Quenched free energy of a disordered Blume–Capel chain

An infinite chain has spins σ = 0, ±1. A step adds a spin, with weight x^(1 + σσ′) for its bond, times u if it is ±1 or v if it is 0. Steps are independently of type A with (u, v) = (6, 6) or B with (u, v) = (3, 4), equally likely, and x = 3 throughout. Bound γ = lim ⟨ln Z⟩/N = −βf per step.

Bounds are rounded outwards (lower ones down, upper ones up), as are the least and greatest ratios below. Gaps come from the printed numbers.

The state is the last spin, ±1 or 0. From the old state (row) to the new (column), the transfer matrices are A = [60 18; 36 18] and B = [30 12; 18 12].

By Jensen, averaging Z itself bounds γ from above: (1/2)A + (1/2)B = [45 15; 27 15] has the characteristic polynomial λ² − 60λ + 270 and top eigenvalue 30 + 3√70 ≈ 55.0998, so γ ≤ 4.0092. Multiplying each type's matrix by some c > 0 only adds ⟨ln c⟩ to γ, but can improve this annealed bound (Morita). Annealing shifts the types' frequencies to 0.653 and 0.347, and c = (1, 2) counters that. It gives [60 21; 36 21], with eigenvalue (81 + 3√505)/2 ≈ 74.2083, and subtracting (1/2) ln 2 leaves γ ≤ 3.9604. Such weights on runs of 2, 3 and 4 steps give 3.9598494, 3.9598494 and 3.9598494. From below, ln Z is convex in the entries' logarithms, so each entry may be replaced by its geometric mean: [42.42641 14.69694; 25.45584 14.69694] has eigenvalue 52.3599, and γ ≥ 3.9581.

End the product of matrices with the column e = (3, 2), which doesn't change γ. A step M after the k steps W multiplies Z by a weighted mean of the ratios of WMe's components to We's, whatever came earlier. So the mean logarithms of the least and greatest ratio bound γ.
k = 0: Ae = (216, 144): 72; Be = (114, 78): 38 to 39. So (1/2) ln 72 + (1/2) ln 38 ≤ γ ≤ (1/2) ln 72 + (1/2) ln 39, or 3.957 ≤ γ ≤ 3.971.
k = 1: AAe = (15552, 10368): 72; ABe = (8244, 5508): 229/6 to 153/4; BAe = (8208, 5616): 72; BBe = (4356, 2988): 726/19 to 498/13. So (1/2) ln 72 + (1/4) ln(229/6) + (1/4) ln(726/19) ≤ γ ≤ (1/2) ln 72 + (1/4) ln(153/4) + (1/4) ln(498/13), or 3.9596 ≤ γ ≤ 3.9608.
k = 2: AAAe = (1119744, 746496): 72; AABe = (593784, 395928): 2749/72 to 611/16; ABAe = (593568, 396576): 72; ABBe = (315144, 210600): 38.227 to 650/17; BAAe = (590976, 404352): 72; BABe = (313416, 214488): 1451/38 to 993/26; BBAe = (313632, 215136): 72; BBBe = (166536, 114264): 38.231 to 3174/83. The unrounded ratios give 3.95982 ≤ γ ≤ 3.95994.
k = 3: AAAAe = (80621568, 53747712): 72; AAABe = (42753744, 28502928): 38.181 to 38.183; AABAe = (42752448, 28506816): 72; AABBe = (22699440, 15135984): 38.228 to 38.230; ABAAe = (42736896, 28553472): 72; ABABe = (22665744, 15143760): 38.185 to 38.187; ABBAe = (22690368, 15163200): 72; ABBBe = (12048912, 8052048): 38.233 to 38.234; BAAAe = (42550272, 29113344): 72; BAABe = (22564656, 15439248): 38.182 to 38.183; BABAe = (22565952, 15443136): 72; BABBe = (11981520, 8199792): 38.228 to 38.230; BBAAe = (22581504, 15489792): 72; BBABe = (11976336, 8215344): 38.185 to 38.187; BBBAe = (11990592, 8227008): 72; BBBBe = (6367248, 4368816): 38.233 to 38.235. The unrounded ratios give 3.9598472 ≤ γ ≤ 3.9598571.

Gaps are relative to the plain annealed bound's excess over the last row's midpoint, 0.0494.
k | sequences | γ ≥ | γ ≤ | gap | time
3 | 16 | 3.9598472 | 3.9598571 | 0.020% | <0.01 s
4 | 32 | 3.95984914 | 3.95985004 | 0.0018% | <0.01 s
5 | 64 | 3.959849318 | 3.959849400 | 0.00017% | <0.01 s

The periodic chain AB = [2124 936; 1404 648] grows at 3.9596 per step, below γ. Long pure stretches, with eigenvalues 72 and 21 + 3√33, give 3.9602, above γ.